A two-dimensional donor in a disc with a magnetic field: hypervirial bounds

In effective atomic units, H = ½(−i∇ + A)² − 1/r acts in the 2D continuum region r < 2, with ψ = 0 at r = 2. The vector potential A_φ = 0.25r describes a uniform field B = 0.5. States go as e^(imφ). Use moments of the density to locate E, the lowest level with m = −2, and its force on the wall at r = R = 2, meaning −∂E/∂R at fixed potential. Levels are counted within that sector.

Bounds, including intermediate ones, are rounded outwards (lower ones down, upper ones up), and the e at which the search starts is rounded down. Gaps come from the printed numbers.

Here ½(m/r + A_φ)² = 2/r² − 0.5 + 0.03125r². With r = 2x and e = 8E, u = √r × (radial function) obeys −u″ + Qu = eu, where Q = (15/4)/x² − 4/x − 4 + x². Let ∫u² dx = 1 and w = u′(1)². For g(0) = 0, the commutator with g∂ + ∂g gives ⟨Dg⟩ = g(1)w, where Dg = ½g‴ + 2(e − Q)g′ − Q′g. So
  g = x: w = 2e + 4⟨1/x⟩ + 8 − 4⟨x²⟩
  g = x²: w = 4e⟨x⟩ − (15/2)⟨1/x⟩ + 12 + 16⟨x⟩ − 6⟨x³⟩
  g = x³: w = 6e⟨x²⟩ − 12 + 20⟨x⟩ + 24⟨x²⟩ − 8⟨x⁴⟩
  g = x⁴: w = 8e⟨x³⟩ − (21/2)⟨x⟩ + 28⟨x²⟩ + 32⟨x³⟩ − 10⟨x⁵⟩
  g = x⁵: w = 10e⟨x⁴⟩ + 36⟨x³⟩ + 40⟨x⁴⟩ − 12⟨x⁶⟩
  g = x⁶: w = 12e⟨x⁵⟩ + (45/2)⟨x³⟩ + 44⟨x⁴⟩ + 48⟨x⁵⟩ − 14⟨x⁷⟩
  g = x⁷: w = 14e⟨x⁶⟩ + 60⟨x⁴⟩ + 52⟨x⁵⟩ + 56⟨x⁶⟩ − 16⟨x⁸⟩
  g = x⁸: w = 16e⟨x⁷⟩ + (231/2)⟨x⁵⟩ + 60⟨x⁶⟩ + 64⟨x⁷⟩ − 18⟨x⁹⟩
If Dg > 0 inside and g(1) ≤ 0, the two sides have opposite signs, so no level has that e. Dg is linear in e, so checking two energies excludes all between. The windows below are placed knowing the levels, from local-energy bounds.

The terms −0.5 + 0.03125r² are at least −0.5. Removing the wall at r = 2 lowers every level, to the Coulomb level n = 2 + 1/2 = 5/2, so E ≥ −1²/(2·2.5²) − 0.5 = −0.5800. The search therefore starts at e = −5.

g = x − 3x² + 2x³ has g(1) = 0 and
  x·Dg = e(2x − 12x² + 12x³) + 53/2 − 52x − 8x² + 44x³ + 18x⁴ − 16x⁵.
At e = −5 that is 53/2 − 62x + 52x² − 16x³ + 18x⁴ − 16x⁵, whose coefficients of x^j(1 − x)^(5 − j) are 53/2, 141/2, 69, 33, 53/2, 5/2.
At e = 5 that is 53/2 − 42x − 68x² + 104x³ + 18x⁴ − 16x⁵, which stays above 0.29 on 0 < x < 1, coming closest near x = 0.62.
This excludes −5 ≤ e ≤ 5.

g = x − 2x² + 13x³ − 39x⁴ + 40x⁵ − 13x⁶ has g(1) = 0 and
  x·Dg = e(2x − 8x² + 78x³ − 312x⁴ + 400x⁵ − 156x⁶) + 19 − 172x + (1275/2)x² − 784x³ − (177/2)x⁴ + 924x⁵ − 234x⁶ − 480x⁷ + 182x⁸.
At e = 5 that is 19 − 162x + (1195/2)x² − 394x³ − (3297/2)x⁴ + 2924x⁵ − 1014x⁶ − 480x⁷ + 182x⁸, which stays above 5.5 on 0 < x < 1, coming closest near x = 0.20.
At e = 10 that is 19 − 152x + (1115/2)x² − 4x³ − (6417/2)x⁴ + 4924x⁵ − 1794x⁶ − 480x⁷ + 182x⁸, which stays above 0.16 on 0 < x < 1, coming closest near x = 0.64.
This excludes 5 ≤ e ≤ 10.

g = x − 13x² + 144x³ − 869x⁴ + 2394x⁵ − 3215x⁶ + 2074x⁷ − 516x⁸ has g(1) = 0 and
  x·Dg = e(2x − 52x² + 864x³ − 6952x⁴ + 23940x⁵ − 38580x⁶ + 29036x⁷ − 8256x⁸) + 203/2 − 1876x + (23593/2)x² − 20880x³ − (27767/2)x⁴ + 77588x⁵ − 97380x⁶ + 56456x⁷ + 11986x⁸ − 33184x⁹ + 9288x¹⁰.
At e = 26 that is 203/2 − 1824x + (20889/2)x² + 1584x³ − (389271/2)x⁴ + 700028x⁵ − 1100460x⁶ + 811392x⁷ − 202670x⁸ − 33184x⁹ + 9288x¹⁰, which stays above 0.67 on 0 < x < 1, coming closest near x = 0.71.
At e = 35 that is 203/2 − 1806x + (19953/2)x² + 9360x³ − (514407/2)x⁴ + 915488x⁵ − 1447680x⁶ + 1072716x⁷ − 276974x⁸ − 33184x⁹ + 9288x¹⁰, which stays above 3.1 on 0 < x < 1, coming closest near x = 0.40.
This excludes 26 ≤ e ≤ 35.

Local-energy bounds show that the lowest level is the only one between e = 10 and 26, with the next Δ ≈ 42.7 higher. For each degree of g, linear programs extend chains of excluded windows inwards from those two values until the steps become small, each aimed part of the way to the known level and checked exactly. On what is left, any g with g(1) = 1 puts w between the extremes of Dg.
degree | new windows | e ≥ | e ≤ | gap/Δ | w ≥ | w ≤ | seconds
4 | 0 | 10 | 26 | 0.37 | 33 | 67 | 0.07
6 | 2 | 12 | 26 | 0.33 | 38 | 67 | 0.1
8 | 11 | 15.2 | 16.5 | 0.030 | 44.0 | 46.5 | 0.3
10 | 12 | 15.737 | 15.811 | 0.0017 | 45.02 | 45.18 | 0.4
12 | 11 | 15.7733 | 15.7769 | 8.4e-5 | 45.0972 | 45.1045 | 0.5
The best of these give 1.97166 ≤ E ≤ 1.97212, and the force w/(2R³) = w/16 lies between 2.81857 and 2.81904.

The eigenfunction has e ≈ 15.78, ⟨1/x⟩ ≈ 1.779, ⟨x⟩ ≈ 0.6072 and ⟨x²⟩ ≈ 0.3914 (uncertified), so the first relation reads w ≈ 31.56 + 7.12 + 8.00 − 1.57 ≈ 45.1.